The Hartree–Fock weight in 1,2,5-thiadiazole, from energy moments

1,2,5-Thiadiazole, C₂H₂N₂S, is the planar ring S–N–CH–CH–N, numbered 1 to 5 in that order. The ring atoms lie on a circle in the yz plane, with z pointing from its centre to S1 and numbers increasing from +z towards +y, and outside bonds are radial. Its bonds, and their symmetric copies, are S1–N2 = 1.66, N2–C3 = 1.31, C3–C4 = 1.44 and C–H = 1.09 Å. Ĥ is the Coulomb Hamiltonian of 6 π electrons (38 more are frozen) in 5 orbitals: π₁² π₂² π₃² of Hartree–Fock (RHF) in cc-pVDZ, and the 2 virtual π combinations closest to the STO-3G space. Its rounded integrals define a finite-basis problem, not the continuum one. Energies are in mEh, with totals counted from E(RHF) = −583.302 Eh. The Fock levels are π₁ −596 (26% on S1), π₂ −428 (38% each on N2 and N5), π₃ −369 (59% on S1), π₄ 160 (29% each on N2 and N5) and π₅ 312 (38% each on C3 and C4). Percentages are uncertified weights of orbitals on atoms and, below, of vectors in excitations i → a of the RHF determinant (only the largest are listed).

ψ is the lowest of 28 ¹A₁ states (in C₂v), with energy E₀. Bound w = |⟨Φ|ψ⟩|², for the RHF determinant Φ, from its Lanczos coefficients a_k (diagonal) and b_k, which encode its energy moments, and a sharp floor under the second level. Bounds are rounded outwards. Widths are taken from the printed bounds; other table entries, intermediate steps and diagnostics use unrounded values.

As exceptions, (V/D)², the share of the variance and the share of the slack come from the printed numbers.

The second ¹A₁ level (67% π₃ → π₄), rounded down, is β = 227. A verified Cholesky factorization of Ĥ − β plus a rank-one term proves that only ψ lies below it (this step needs the whole matrix, and is not timed below). So w is Φ's whole weight below 227. These are the heaviest excitations in ψ, each with the norm V and mean energy D of its part of ĤΦ, and the first-order weight (V/D)² (all uncertified):
excitation | coupling V | energy D | (V/D)² | weight in ψ
π₂² → π₄² | 98 | 647 | 0.023 | 0.025
π₁ π₂ → π₄ π₅ | 102 | 1143 | 0.0080 | 0.017
π₂ π₃ → π₄ π₅ | 77 | 839 | 0.0084 | 0.012
π₃² → π₄² | 59 | 678 | 0.0076 | 0.0036
π₁ π₃ → π₅² | 46 | 1232 | 0.0014 | 0.0036

Their V² make up 72% of the variance, b₁² = 209.65². With a₁ = 0, Cantelli's inequality gives w ≥ 227²/(227² + 209.65²) ≈ 0.539. Next, a₂ = 814.59, so the Ritz values are 407.295 ∓ √(407.295² + 209.65²) = −50.79 and 865.38. As E₀ is below the first, averaging (Ĥ − 865.38)² in Φ gives w ≤ (209.65² + 865.38²)/916.17² ≈ 0.945 (Gauss). For the other side, the pivots of the Lanczos matrix minus β start from d₁ = −227, with d₂ = 814.59 − 227 + 209.65²/227 = 781.2. Closing the chain with a* = β + b₂²/d₂ = 227 + 312.33²/781.2 = 351.9 makes β an eigenvalue, with the levels −67.6, 227 and 1007.1 (Gauss–Radau) and the lowest eigenvector (1, −0.3227, 0.2402). No spectrum with these moments has less weight below β (Chebyshev–Markov–Stieltjes), so w ≥ 1/(1 + 0.3227² + 0.2402²) ≈ 0.860.

Repeating this for 7 steps (0.2 ms to find a_k and b_k), the lowest levels also enclose E₀ (Lehmann, Ritz). The last column uses the uncertified w = 0.92771:
k | a_k | b_k | d_k | a* | E₀ ≥ | E₀ ≤ | w ≥ | w ≤ | width/(1 − w)
1 | 0 | 210 | −227 | 33 | −193.7 | 0 | 0.539 | 1 | 6.4
2 | 815 | 312 | 781 | 352 | −67.7 | −50.7 | 0.860 | 0.945 | 1.2
3 | 1308 | 517 | 956 | 506 | −57.7 | −55.0 | 0.915 | 0.933 | 0.25
4 | 1455 | 595 | 949 | 600 | −56.26 | −55.76 | 0.9250 | 0.9292 | 0.058
5 | 1448 | 542 | 848 | 574 | −56.012 | −55.918 | 0.92726 | 0.92822 | 0.013
6 | 1047 | 451 | 473 | 657 | −55.982 | −55.960 | 0.92759 | 0.92786 | 0.0037
7 | 1122 | 358 | 465 | 502 | −55.9746 | −55.9711 | 0.927686 | 0.927738 | 0.00072

At k = 3, 71% of the slack is in the lower bound, whose spectrum puts 0.029 at 227. The true second level has 0.00048, and the heaviest excited levels have 0.013 at 567 (38% π₃² → π₄²), 0.019 at 625 (27% π₁ → π₄) and 0.0081 at 707 (38% π₂ π₃ → π₄ π₅), uncertified. Lowering β to 86 or 1 would leave w ≥ 0.881 or 0.714. Knowing E₀ = −55.97 would give Eckart's w ≥ 227/282.97 ≈ 0.802, and Gordon's w ≤ 1/(1 + (55.97/209.65)²) ≈ 0.934, and then [0.917, 0.929] at k = 2, [0.9261, 0.9281] at k = 3 and [0.92741, 0.92781] at k = 4.